An exciton in one subband of a thick well in a magnetic field

The attraction v is the mean of 1/√(r² + z²) over a Gaussian separation z with standard deviation w = 0.5. In excitonic units the relative motion in the continuum plane has H = −½∇² + V, with V = −v + 0.0078125r² for equal masses and zero pseudomomentum in a field B = 0.25. Enclose E, the third level with angular momentum m = 1.

Bounds are rounded outwards (lower ones down, upper ones up), and coefficients so as to lower each tangent and raise the parabola. Gaps and percentages come from the printed numbers.

On radial functions, with measure r dr, H = −½(d²/dr² + (1/r)d/dr) + 0.5/r² + V. Near 0, v ≈ 1.596 ln(1.060/r), and far out v ≈ 1/r − 0.125/r³. Since V ≥ −1/r, the Coulomb level with two nodes, n = 7/2, gives E ≥ −1²/(2·3.5²) = −2/49. V is convex in 1/r, so it lies above its tangent at r = 4.7, 0.5154 − 2.606/r. Hence E ≥ 0.5154 − 2.606²/(2·3.5²) ≥ 0.2382. V is concave in r², so it lies below the parabola −0.2228 + 0.009462r² that touches at r = 6.7. Its frequency is ω = √0.018924, so E ≤ −0.2228 + 6ω ≤ 0.6026.

Some values, each from the unrounded v:
r | r·v | V | tangent | parabola
0.2 | 0.554 | −2.77 | −12.5 | −0.222
0.6 | 0.829 | −1.38 | −3.83 | −0.219
1 | 0.913 | −0.905 | −2.09 | −0.213
3 | 0.987 | −0.259 | −0.353 | −0.138
4 | 0.992 | −0.123 | −0.136 | −0.0714
6 | 0.997 | 0.115 | 0.0811 | 0.118
9 | 0.998 | 0.522 | 0.226 | 0.544
10 | 0.999 | 0.681 | 0.255 | 0.723
30 | 1.00 | 7.00 | 0.429 | 8.29

Temple's E ≥ ⟨H⟩ − variance/(ρ − ⟨H⟩) needs a floor ρ under all but three levels of m = 1. The tangent at r = 5.5, with n = 9/2, gives 0.7075 − 3.588²/(2·4.5²) ≥ 0.3896, which is below E. Counting nodes in a staircase below V gives ρ = 0.756.

Lehmann's and Ritz's bounds from r (1 + αr)exp(−αr), with a geometric sequence of α chosen afresh in each row. The moments (uncertified) are Ritz's, and the variance is that of the mixture with the highest Temple bound. Gaps are relative to the last ⟨v⟩.
functions | first α | ratio | ⟨r⟩ | ⟨v⟩ | variance | lower | upper | gap/⟨v⟩ | seconds, given the α
3 | 0.75 | 1.2 | 5.62 | 0.356 | 0.062 | 0.25 | 0.58 | 1.3 | 0.03
4 | 0.7 | 1.3 | 6.70 | 0.249 | 0.032 | 0.39 | 0.55 | 0.61 | 0.02
5 | 0.9 | 1.2 | 6.09 | 0.261 | 0.0099 | 0.472 | 0.512 | 0.15 | 0.03
7 | 0.7 | 1.2 | 5.94 | 0.262 | 0.0040 | 0.489 | 0.502 | 0.050 | 0.04
10 | 0.5 | 1.2 | 5.85 | 0.262 | 4.3e-4 | 0.4961 | 0.4976 | 0.0057 | 0.05
14 | 0.7 | 1.2 | 5.85 | 0.262 | 9.0e-5 | 0.49704 | 0.49736 | 0.0012 | 0.07
19 | 0.3 | 1.2 | 5.85 | 0.262 | 3.4e-5 | 0.497249 | 0.497317 | 2.6e-4 | 0.09

So 0.497249 ≤ E ≤ 0.497317. Half of the variance comes from r < 1.4 with three functions, and from r < 9.5 with 19. Relative to ⟨v⟩, the earlier lower bounds fall short of the best upper one by 205% (Coulomb) and 98.9% (tangent).

Varying w:
w | tangent | parabola | lower | upper
0.175 | 0.237 | 0.6023 | 0.48505 | 0.48535
0.35 | 0.2373 | 0.6024 | 0.49136 | 0.49166
0.5 | 0.2382 | 0.6026 | 0.49724 | 0.49732
0.7 | 0.2391 | 0.603 | 0.50433 | 0.50468
1.4 | 0.2446 | 0.6053 | 0.52600 | 0.52646